Anticommutation bounds for Ising bonds with mixed axes on an 11-site fragment of the face-centred cubic lattice

With Pauli matrices X, Y, Z on 11 sites, H is the sum of
−3XᵢXⱼ on i–j = 2–4, 2–5, 2–6, 2–7
−ZᵢZⱼ on i–j = 1–4, 1–6, 3–5, 3–7, 4–8, 5–9, 6–10, 7–11
−YᵢYⱼ on i–j = 4–6, 5–7, 8–10, 9–11
Bound its lowest eigenvalue E₀.

Bounds, including those on the stars' eigenvalues, are rounded outwards (lower ones down, upper ones up). Percentages come from the printed bounds.

The 16 terms alone give E₀ ≥ −4×3 − 12×1 = −24. If strings P anticommute in pairs, (Σ cP)² = Σ c². Split H into such groups, and add up their minima:
  −3X₂X₄ − Z₁Z₄ − Y₄Y₆ ≥ −√11
  −3X₂X₅ − Z₃Z₅ ≥ −√10
  −3X₂X₆ − Z₆Z₁₀ ≥ −√10
  −3X₂X₇ − Z₇Z₁₁ − Y₅Y₇ ≥ −√11
  −Z₁Z₆ ≥ −1
  −Z₃Z₇ ≥ −1
  −Z₄Z₈ − Y₈Y₁₀ ≥ −√2
  −Z₅Z₉ − Y₉Y₁₁ ≥ −√2
So E₀ ≥ −2×√11 − 2×√10 − 2×1 − 2×√2 ≥ −17.787.

Halving some terms between two groups does better:
  −1.5X₂X₄ − Z₁Z₄ − 0.5Y₄Y₆ ≥ −√3.5
  −1.5X₂X₄ − Z₄Z₈ ≥ −√3.25
  −1.5X₂X₅ − Z₃Z₅ − 0.5Y₅Y₇ ≥ −√3.5
  −1.5X₂X₅ − 0.5Z₅Z₉ ≥ −√2.5
  −1.5X₂X₆ − Z₁Z₆ − 0.5Y₄Y₆ ≥ −√3.5
  −1.5X₂X₆ − 0.5Z₆Z₁₀ ≥ −√2.5
  −1.5X₂X₇ − Z₃Z₇ − 0.5Y₅Y₇ ≥ −√3.5
  −1.5X₂X₇ − Z₇Z₁₁ ≥ −√3.25
  −0.5Z₅Z₉ − Y₉Y₁₁ ≥ −√1.25
  −0.5Z₆Z₁₀ − Y₈Y₁₀ ≥ −√1.25
So E₀ ≥ −4×√3.5 − 2×√3.25 − 2×√2.5 − 2×√1.25 ≥ −16.488.

Or split H into stars, each with half of each of one site's bonds. Their lowest eigenvalues are at least −1 for {1,3}, −6 for {2}, −1.871 for {4,5,6,7} and −0.708 for {8,9,10,11}, so E₀ ≥ −18.316.

From above, take a stabilizer state with X₂X₄ = X₂X₅ = X₂X₆ = X₂X₇ = Y₈Y₁₀ = Y₉Y₁₁ = +1. The other 10 terms average 0, as each anticommutes with one of these (Z₁Z₄ with X₂X₄, Z₁Z₆ with X₂X₆, Z₃Z₅ with X₂X₅, Z₃Z₇ with X₂X₇, Z₄Z₈ with X₂X₄, Z₅Z₉ with X₂X₅, Z₆Z₁₀ with X₂X₆, Z₇Z₁₁ with X₂X₇, …). So E₀ ≤ −4×3 − 2×1 = −14.

A Lanczos vector on 2048 states certifies E₀ ≤ −15.57826. Relative to that upper bound, the groups are 5.8% off, the stars 18% and the stabilizer state 10%. A moment bound minimizes ⟨H⟩ requiring only ⟨O†O⟩ ≥ 0, for O in the span of 1 and:
  the 33 single Paulis (12 moments after symmetry): no gain over −24
  the 16 terms, knowing only which anticommute (Lovász): E₀ ≥ −16.269, 4.4% off
  the terms, with their true products (30 moments): E₀ ≥ −16.269, 4.4% off
  + all strings on a site or bond (87 moments): E₀ ≥ −15.660, 0.52% off
  + products of touching terms (124 moments, 0.1 s): E₀ ≥ −15.57827, <0.001% off
  + products of any two terms (312 moments, 0.6 s): E₀ ≥ −15.57827, <0.001% off

Uncertified means of each type of term:
term | Lovász | last relaxation | a ground state
XX | 0.859 | 0.873 | 0.873
ZZ | 0.492 | 0.403 | 0.403
YY | 0.507 | 0.468 | 0.468